A local average in the repulsive lattice gas on the kagome lattice with two types of bond

The infinite kagome lattice has sites A, B and C in each cell (x,y). With a bare letter meaning cell 0, the bonds of type 1 are the translates of A–B, A–C and B–C; those of type 2 are the translates of A–B(−1,0), A–C(0,−1) and B–C(1,−1). Each site holds n = 0 or 1 particles. The Boltzmann weight has a factor (3/5)^(nᵢnⱼ) for each bond of type 1, (1/10)^(nᵢnⱼ) for each bond of type 2 and 3^nᵢ for each site. Bound ⟨nᵢ⟩ on site C, averaged over the lattice's symmetries, in any periodic Gibbs state.

Bounds are rounded outwards (lower ones down, upper ones up), and the gaps between them come from the printed numbers.

Averaging over lattice symmetries keeps a state Gibbs. In a Gibbs state any finite set of free sites has Boltzmann probabilities given its boundary (the Dobrushin–Lanford–Ruelle equations), but the boundary's distribution is unknown. So any quantity's average lies between its least and greatest conditional mean, and terms that average to zero by symmetry may be added to it first. The tables give these conditional means, with one boundary state for each distinct row of means, and in each ⟨X⟩ is the wanted average.

Let site 0 = A be free, with the boundary 1 = B, 2 = C, 3 = B(−1,0), 4 = C(0,−1). Take X = n₀, Y = (n₃ + n₄)/2, V = (n₀n₃ + n₀n₄)/2 and W = n₃n₄. By symmetry ⟨X⟩ = ⟨Y⟩ and ⟨V⟩ = ⟨W⟩.
boundary | odds 0:1 | X | Y | V | W | X − (13/29)(X − Y) + (8/47)(V − W) | X − (40/81)(X − Y) + (19/142)(V − W)
0000 | 1:3 | 3/4 | 0 | 0 | 0 | 0.414 | 41/108
0001 | 10:3 | 3/13 | 1/2 | 3/26 | 0 | 0.371 | 0.379
0011 | 100:3 | 3/103 | 1 | 3/103 | 1 | 0.299 | 0.379
0100 | 5:9 | 9/14 | 0 | 0 | 0 | 0.355 | 0.325
0101 | 50:9 | 9/59 | 1/2 | 9/118 | 0 | 0.321 | 0.334
0111 | 500:9 | 9/509 | 1 | 9/509 | 1 | 0.291 | 0.371
1100 | 25:27 | 27/52 | 0 | 0 | 0 | 0.286 | 0.263
1101 | 250:27 | 27/277 | 1/2 | 27/554 | 0 | 0.286 | 0.303
1111 | 2500:27 | 27/2527 | 1 | 27/2527 | 1 | 0.28578 | 0.367
X − (13/29)(X − Y) + (8/47)(V − W) is least at 1111, so ⟨X⟩ ≥ 0.2857. X − (40/81)(X − Y) + (19/142)(V − W) is greatest at 0000, so ⟨X⟩ ≤ 41/108.

Let sites 0 = B(−1,0) and 1 = A be free, with the boundary 2 = A(−1,0), 3 = C(−1,0), 4 = C(0,−1), 5 = B, 6 = C. Take X = (n₀ + n₁)/2, Y = n₄ and V = (n₂ + n₃ + n₄ + n₅ + n₆)/5. By symmetry ⟨X⟩ = ⟨Y⟩ and ⟨X⟩ = ⟨V⟩.
boundary | odds 00:01:10:11 | X | Y | V | X − (13/69)(X − Y) − (10/89)(X − V) | X − (20/107)(X − Y) − (1/10)(X − V)
00000 | 10:30:30:9 | 39/79 | 0 | 0 | 0.3452 | 0.35203
00001 | 50:90:150:27 | 147/317 | 0 | 1/5 | 0.347 | 0.351
00011 | 250:270:750:81 | 0.437 | 0 | 2/5 | 0.351 | 0.352
00100 | 1000:300:300:9 | 0.19204 | 1 | 1/5 | 0.34516 | 0.344
00101 | 5000:900:1500:27 | 0.165 | 1 | 2/5 | 0.349 | 0.345
00111 | 25000:2700:7500:81 | 0.147 | 1 | 3/5 | 0.359 | 0.352
01001 | 250:450:450:81 | 0.4314 | 0 | 2/5 | 0.347 | 0.348
01011 | 1250:1350:2250:243 | 0.401 | 0 | 3/5 | 0.348 | 0.346
01101 | 25000:4500:4500:81 | 0.1344 | 1 | 3/5 | 0.350 | 0.343
01111 | 125000:13500:22500:243 | 0.1131 | 1 | 4/5 | 0.357 | 0.348
11011 | 6250:6750:6750:729 | 0.365203 | 0 | 4/5 | 0.3453 | 0.340
11111 | 625000:67500:67500:729 | 0.0897 | 1 | 1 | 0.363 | 0.351
X − (13/69)(X − Y) − (10/89)(X − V) is least at 00100, so ⟨X⟩ ≥ 0.3451. X − (20/107)(X − Y) − (1/10)(X − V) is greatest at 00000, so ⟨X⟩ ≤ 0.3521.

Let sites 0 = C(0,−1), 1 = B(−1,0) and 2 = A be free, with the boundary 3 = A(0,−1), 4 = B(0,−1), 5 = A(−1,0), 6 = C(−1,0), 7 = B, 8 = C. Take X = (n₀ + n₁ + n₂)/3, Y = (n₃ + n₄ + n₅ + n₆ + n₇ + n₈)/6, V = (n₀n₃ + n₀n₄ + n₁n₅ + n₁n₆ + n₂n₇ + n₂n₈)/6 and W = (n₃n₄ + n₅n₆ + n₇n₈)/3. By symmetry ⟨X⟩ = ⟨Y⟩ and ⟨V⟩ = ⟨W⟩.
boundary | X | Y | V | W | X − (4/47)(X − Y) + (1/1819)(V − W) | X − (8/93)(X − Y) + (1/101)(V − W)
000000 | 0.3793 | 0 | 0 | 0 | 0.347 | 0.347
000001 | 0.365 | 1/6 | 0.045 | 0 | 0.348 | 0.348
000011 | 0.353 | 1/3 | 0.060 | 1/3 | 0.351 | 0.3486
000101 | 0.349 | 1/3 | 0.099 | 0 | 0.348 | 0.3486
000111 | 0.336 | 1/2 | 0.121 | 1/3 | 0.350 | 0.348
001111 | 0.322 | 2/3 | 0.147 | 2/3 | 0.351 | 0.347
010101 | 0.332595 | 1/2 | 0.166298 | 0 | 0.347 | 0.34864
010111 | 0.3187 | 2/3 | 0.1977 | 1/3 | 0.348 | 0.347
011111 | 0.3034 | 5/6 | 0.2367 | 2/3 | 0.348 | 0.345
111111 | 0.28632 | 1 | 0.28632 | 1 | 0.34667 | 0.341
X − (4/47)(X − Y) + (1/1819)(V − W) is least at 111111, so ⟨X⟩ ≥ 0.3466. X − (8/93)(X − Y) + (1/101)(V − W) is greatest at 010101, so ⟨X⟩ ≤ 0.3487.

Using every such identity gives a linear program for the boundary states' probabilities. Each row below adds one set of free sites, which replaces any that it contains. Gaps are relative to |⟨nᵢ⟩|, which is 0.348 at the last row's midpoint.
region added | unknowns | ⟨nᵢ⟩ ≥ | ⟨nᵢ⟩ ≤ | gap | time
each single site | 10 | 0.3421 | 0.3515 | 2.7% | <0.01 s
B(−1,0), A | 20 | 0.3469 | 0.3488 | 0.55% | <0.01 s
A, B | 40 | 0.3469 | 0.3488 | 0.55% | 0.02 s
C(0,−1), B(−1,0), A | 36 | 0.3469 | 0.3487 | 0.52% | 0.01 s
A, B, C | 32 | 0.3469 | 0.3487 | 0.52% | 0.01 s
B(0,−1), C(0,−1), A(1,−1), A | 104 | 0.34759 | 0.34842 | 0.24% | 0.04 s
B(0,−1), C(0,−1), A(1,−1), A, B | 160 | 0.34759 | 0.34842 | 0.24% | 0.08 s
B(0,−1), C(0,−1), A(1,−1), C(1,−1), A, B | 52 | 0.34759 | 0.34842 | 0.24% | 0.02 s
A, B, C, A(1,0), C(1,0), A(0,1), B(0,1) | 88 | 0.34797 | 0.34830 | 0.095% | 0.08 s
A, B, C, A(1,0), C(1,0), A(0,1), B(0,1), A(1,1) | 136 | 0.34805 | 0.34829 | 0.069% | 0.3 s

In row 9, the range is [0.1380, 0.5143] from one region and its own symmetries alone, [0.3471, 0.3486] with identities between single sites and [0.3479, 0.3483] with those between pairs. The largest shifts, in total variation, that each neighbour alone can cause in a site's distribution sum to as much as 2×45/364 + 2×27/52 ≈ 1.29, so Dobrushin's criterion does not apply. With the weight (3/5)^(nᵢnⱼ) changed to w^(nᵢnⱼ), row 9 gives [0.3109, 0.3129] at w = 1/4, [0.3287, 0.3297] at w = 2/5, [0.3605, 0.3607] at w = 3/4 and [0.3670, 0.3671] at w = 5/6.